Lowest level of a polyomino of 14 squares with hard, free and attractive walls

· A · · · ·
· B · · · ·
C D E F G ·
H I J K L M
N · · · · ·

In the union of these 14 unit squares, a particle has the energy ∫|∇ψ|² + ∮αψ², so that ∂ψ/∂n + αψ = 0 on the boundary. Here α = −2 along the right of AB and the right of M; α = 0 (free, or Neumann) along the left of CHN, the top of C and the top of A; and α = ∞ (hard, ψ = 0) on every other wall. Bound the lowest eigenvalue λ, in the continuum, and decide its sign. Which shared edges matter most to the lower bound?

Bounds are rounded outwards (lower ones down, upper ones up). Gaps and losses come from the printed numbers.

Along a straight run of squares, the energy per unit probability is at least the lowest level of an interval with the same length and end coefficients.

direction | runs | length | α at the ends | level ≥
along x | A, B | 1 | −2, ∞ | −3.668
along x | CDEFG | 5 | 0, ∞ | 0.098
along x | HIJKLM | 6 | −2, 0 | −4.001
along x | N | 1 | 0, ∞ | 2.467
along y | ABDI | 4 | 0, ∞ | 0.154
along y | CHN | 3 | 0, ∞ | 0.274
along y | EJ, FK, GL | 2 | ∞, ∞ | 2.467
along y | M | 1 | ∞, ∞ | 9.869

No square's two runs are cheaper than I's, so slicing gives λ ≥ −3.847.

From above, try a piecewise bilinear ψ with these corner values:

 ·  0 17  ·  ·  ·  ·
 ·  0 12  ·  ·  ·  ·
 0  0  0  0  0  0  ·
 0  0  0  0  0  0  0
 0  0  0  0  0  0  0
 0  0  ·  ·  ·  ·  ·

Summed over A to N, ∫|∇ψ|² = (1324 + 576 + 0 + 0 + 0 + 0 + 0 + 0 + 0 + 0 + 0 + 0 + 0 + 0)/6 = 950/3 and ∫ψ² = (2548 + 576 + 0 + 0 + 0 + 0 + 0 + 0 + 0 + 0 + 0 + 0 + 0 + 0)/36 = 781/9. The integral of ψ² is 781/3 where α = −2. So λ ≤ −1836/781 ≤ −2.350.

Hersch's method gives each shared edge its own number p, and adds p∫ψ² over that edge to the energy on one side and −p∫ψ² on the other, which changes nothing in total. Each square then separates into intervals with these Robin coefficients at their ends (α at walls), and λ is at least the lowest square's level. The table gives each interval's two coefficients and its ground state, with rounded constants and coordinates measured within the square, and adds up the exact levels, each rounded down.

square | x ends: ground state | y ends: ground state | level ≥
A | (∞, −2): sinh(1.92x) | (0.5, 0): cos(0.653(1−y)) | −3.668 + 0.426 = −3.242
B | (∞, −2): sinh(1.92x) | (2.5, −0.5): sin(0.667y + 0.26) | −3.668 + 0.444 = −3.224
C | (0, −2): cosh(2.07x) | (1.8, 0): cos(1.04(1−y)) | −4.266 + 1.091 = −3.175
D | (2, 2.9): sin(1.84(1−x) + 0.56) | (1.7, −2.5): cosh(2.51y + 0.83) | 3.367 − 6.282 = −2.915
E | (−2.9, 2): cosh(2.90(1−x) + 0.85) | (2.3, ∞): sin(2.35(1−y)) | −8.429 + 5.504 = −2.925
F | (−2, 2.4): sinh(1.99(1−x) + 1.2) | (−0.7, ∞): sin(0.921(1−y)) | −3.973 + 0.847 = −3.126
G | (−2.4, ∞): sinh(2.36(1−x)) | (0.1, ∞): sin(1.63(1−y)) | −5.558 + 2.663 = −2.895
H | (0, 0.3): cos(0.522x) | (2.4, −1.8): sinh(1.79y + 0.96) | 0.272 − 3.187 = −2.915
I | (−0.3, −0.4): cosh(0.864x − 0.36) | (∞, −1.7): sinh(1.55y) | −0.746 − 2.418 = −3.164
J | (0.4, 2.6): sin(1.37(1−x) + 0.48) | (∞, −2.3): sinh(2.25y) | 1.876 − 5.060 = −3.184
K | (−2.6, 2.3): cosh(2.60(1−x) + 1.4) | (∞, 0.7): sin(1.92y) | −6.770 + 3.687 = −3.083
L | (−2.3, 3.6): sinh(2.29(1−x) + 0.75) | (∞, −0.1): sin(1.50y) | −5.242 + 2.263 = −2.979
M | (−3.6, −2): cosh(3.62(1−x) − 0.62) | (∞, ∞): sin(πy) | −13.091 + 9.869 = −3.222
N | (0, ∞): cos(πx/2) | (∞, −2.4): sinh(2.36y) | 2.467 − 5.558 = −3.091

Hence λ ≥ −3.242, set by A. Subdividing tightens this. Each row below uses the optimal p on its grid for the lower bound, and Rayleigh–Ritz with piecewise biquadratic functions for the upper one. The best trial state's kinetic energy is 5.60. Graded parts grow as 1:3:5:… from both ends.

parts per side | numbers p | functions | lower | upper | gap/kinetic energy | time
1 | 17 | 48 | −3.233 | −3.019 | 3.8% | 7 ms
2 equal | 90 | 210 | −3.204 | −3.108 | 1.7% | 20 ms
4 graded | 404 | 870 | −3.173 | −3.131 | 0.75% | 50 ms
8 graded | 1704 | 3534 | −3.158 | −3.139 | 0.34% | 0.2 s
16 graded | 6992 | 14238 | −3.1501 | −3.1427 | 0.13% | 0.8 s

The attraction pulls λ below zero, which the bilinear trial state is the first to prove.

The undivided squares give −3.233 with optimal p. Here one edge at a time is held at p = 0, a plain Neumann cut, and the others are re-optimized.

edge | size of its best p | λ ≥ | loss
A–B | 0.51 | −3.668 | 0.435
B–D | 2.57 | −3.668 | 0.435
D–E | 2.96 | −3.260 | 0.027
C–D | 2.02 | −3.257 | 0.024
E–J | 2.32 | −3.235 | 0.002
C–H | 1.88 | −3.234 | 0.001
D–I | 1.71 | −3.233 | <0.001
J–K | 2.63 | −3.233 | <0.001
H–N | 2.43 | −3.233 | <0.001
E–F | 2.03 | −3.233 | <0.001
I–J | 0.42 | −3.233 | <0.001
H–I | 0.30 | −3.233 | <0.001
F–K | 0.69 | −3.233 | <0.001
F–G | 2.45 | −3.233 | <0.001

No other edge costs more than the last row. The largest p, 3.60 at L–M, isn't the most needed: its two squares hold <0.1% of the best trial state, and those of A–B hold 99.7%.